A local energy with a node for a Hulthén potential with exponential terms

(a) A particle in three dimensions has H = −∇² + V with V = −6/(e^r − 1) − e^(−r) (ħ²/2m = 1). E₀ < E₁ < … are its levels among s states. Bound the excited level E₁.
(b) As in (a), with V = −6/(e^r − 1) − 2e^(−r).
(c) As in (a), with V = −6/(e^r − 1) − 6e^(−r).

Bounds are rounded outwards (lower ones down, upper ones up). Gaps and percentages come from the rounded numbers as printed.

(a) On u = rψ, with u(0) = 0, H acts as −u″ + Vu. Put z = 1 − e^(−r) ∈ (0, 1), so that z′ = 1 − z and V = −6/z + 5 + z.

Let ξ = P exp(−∫W dr) have one node. States that vanish at ξ's node form a subspace of codimension one, on which Barta's argument works on each side, so E₁ ≥ inf U with U = Hξ/ξ = V + W′ − W² + (2WP′ − P″)/P. W is chosen to cancel the pole, and primes mean d/dr.

Take P = z − 23/50 and W = 83/50 − 621/(625z). Then
  2WP′ − P″ = −1242/(625z) + 3942/625 − 108z/25 = (108/(25z) − 108/25)(z − 23/50)
  V + W′ − W² = 2484/(390625z²) − 57732/(15625z) + 5611/2500 + z
  U = 2484/(390625z²) + 9768/(15625z) − 5189/2500 + z
  z²(U + 97/200) = 2484/390625 + 9768z/15625 − 7953z²/5000 + z³ = (z − 4/5)²(47/5000 + z) + 134/390625 + 3z/15625 ≥ 0
so E₁ ≥ −97/200 = −0.485.

Upper bound. The eigenvalues of H on any two-dimensional subspace, its Ritz values, lie above E₀ and E₁ in turn. Take φ = z e^(−3r/5) and the orthogonal χ = (z − 5/7)φ. Matrix elements are taken as (g, Hh) = ∫(g′h′ + Vgh). Averaging over the normalized φ², ⟨zⁿ⁺¹⟩/⟨zⁿ⟩ = 5(n + 3)/(5n + 21), so ⟨1/z²⟩ = 88/25, ⟨1/z⟩ = 8/5, ⟨z⟩ = 5/7, ⟨z²⟩ = 50/91 and ⟨z³⟩ = 1250/2821. Then
  (φ, Hφ) = ⟨1/z² − 46/(5z) + 189/25 + z⟩ = 88/25 − 368/25 + 189/25 + 5/7 = −512/175
  (φ, Hχ) = ⟨−5/(7z²) + 60/(7z) − 86/5 + 1478z/175 + z²⟩ = −88/35 + 96/7 − 86/5 + 1478/245 + 50/91 = 1854/3185
  (χ, Hχ) = ⟨25/(49z²) − 370/(49z) + 173/7 − 7099z/245 + 1808z²/175 + z³⟩ = 88/49 − 592/49 + 173/7 − 7099/343 + 3616/637 + 1250/2821 = −20528/138229
  ‖χ‖² = ⟨25/49 − 10z/7 + z²⟩ = 25/49 − 50/49 + 50/91 = 25/637
The Ritz values solve (E + 512/175)(E + 20528/5425) = 3437316/398125, so E₀ ≤ −104/31 − √((2328/5425)² + 3437316/398125) < −6.3243 and E₁ ≤ −104/31 + √((2328/5425)² + 3437316/398125) < −0.3853.

So −0.4850 ≤ E₁ ≤ −0.3853, a gap of 1.5% of the spacing E₁ − E₀ (6.49). Numerically (uncertified) E₁ ≈ −0.38669. On the same scale the lower bound misses it by 1.5%, and the upper by 0.021%.

(b) Put z = 1 − e^(−r) ∈ (0, 1), so that z′ = 1 − z and V = −6/z + 4 + 2z.

Take P = z − 7/16 and W = 7/4 − 63/(64z). Then
  2WP′ − P″ = −63/(32z) + 207/32 − 9z/2 = (9/(2z) − 9/2)(z − 7/16)
  V + W′ − W² = 63/(4096z²) − 453/(128z) + 15/16 + 2z
  U = 63/(4096z²) + 123/(128z) − 57/16 + 2z
  z²(U + 31/40) = 63/4096 + 123z/128 − 223z²/80 + 2z³ = 2z(z − 223/320)² + (63/4096 − 529z/51200) ≥ 0
so E₁ ≥ −31/40 = −0.775.

Upper bound. Take φ = z e^(−2r/3) and the orthogonal χ = (z − 9/13)φ. Averaging over the normalized φ², ⟨zⁿ⁺¹⟩/⟨zⁿ⟩ = 3(n + 3)/(3n + 13), so ⟨1/z²⟩ = 35/9, ⟨1/z⟩ = 5/3, ⟨z⟩ = 9/13, ⟨z²⟩ = 27/52 and ⟨z³⟩ = 405/988. Then
  (φ, Hφ) = ⟨1/z² − 28/(3z) + 61/9 + 2z⟩ = 35/9 − 140/9 + 61/9 + 18/13 = −410/117
  (φ, Hχ) = ⟨−9/(13z²) + 110/(13z) − 217/13 + 826z/117 + 2z²⟩ = −35/13 + 550/39 − 217/13 + 826/169 + 27/26 = 653/1014
  (χ, Hχ) = ⟨81/(169z²) − 1224/(169z) + 4033/169 − 13892z/507 + 976z²/117 + 2z³⟩ = 315/169 − 2040/169 + 4033/169 − 41676/2197 + 732/169 + 405/494 = −13483/83486
  ‖χ‖² = ⟨81/169 − 18z/13 + z²⟩ = 81/169 − 162/169 + 27/52 = 27/676
The Ritz values solve (E + 410/117)(E + 26966/6669) = 426409/41067, so E₀ ≤ −1936/513 − √((1798/6669)² + 426409/41067) < −7.007 and E₁ ≤ −1936/513 + √((1798/6669)² + 426409/41067) < −0.540.

So −0.775 ≤ E₁ ≤ −0.540, a gap of 3.4% of the spacing E₁ − E₀ (6.97). Numerically (uncertified) E₁ ≈ −0.5447. On the same scale the lower bound misses it by 3.3%, and the upper by 0.067%.

(c) Put z = 1 − e^(−r) ∈ (0, 1), so that z′ = 1 − z and V = 6z − 6/z.

Take P = z − 2/5 and W = 2 − 1/z. Then
  2WP′ − P″ = −2/z + 7 − 5z = (5/z − 5)(z − 2/5)
  V + W′ − W² = −3/z − 4 + 6z
  U = 2/z − 9 + 6z
  z(U + 15/7) = 2 − 48z/7 + 6z² = 6(z − 4/7)² + 2/49 ≥ 0
so E₁ ≥ −15/7 > −2.15.

Upper bound. Take φ = z e^(−r) and the orthogonal χ = (z − 3/5)φ. Averaging over the normalized φ², ⟨zⁿ⁺¹⟩/⟨zⁿ⟩ = (n + 3)/(n + 5), so ⟨1/z²⟩ = 6, ⟨1/z⟩ = 2, ⟨z⟩ = 3/5, ⟨z²⟩ = 2/5 and ⟨z³⟩ = 2/7. Then
  (φ, Hφ) = ⟨1/z² − 10/z + 4 + 6z⟩ = 6 − 20 + 4 + 18/5 = −32/5
  (φ, Hχ) = ⟨−3/(5z²) + 8/z − 77/5 + 12z/5 + 6z²⟩ = −18/5 + 16 − 77/5 + 36/25 + 12/5 = 21/25
  (χ, Hχ) = ⟨9/(25z²) − 6/z + 526/25 − 576z/25 + 9z²/5 + 6z³⟩ = 54/25 − 12 + 526/25 − 1728/125 + 18/25 + 12/7 = −166/875
  ‖χ‖² = ⟨9/25 − 6z/5 + z²⟩ = 9/25 − 18/25 + 2/5 = 1/25
The Ritz values solve (E + 32/5)(E + 166/35) = 441/25, so E₀ ≤ −39/7 − √((29/35)² + 441/25) = −39/7 − √898/7 < −9.85 and E₁ ≤ −39/7 + √((29/35)² + 441/25) = √898/7 − 39/7 < −1.29.

So −2.15 ≤ E₁ ≤ −1.29, a gap of 9.9% of the spacing E₁ − E₀ (8.73). Numerically (uncertified) E₁ ≈ −1.347. On the same scale the lower bound misses it by 9.2%, and the upper by 0.65%.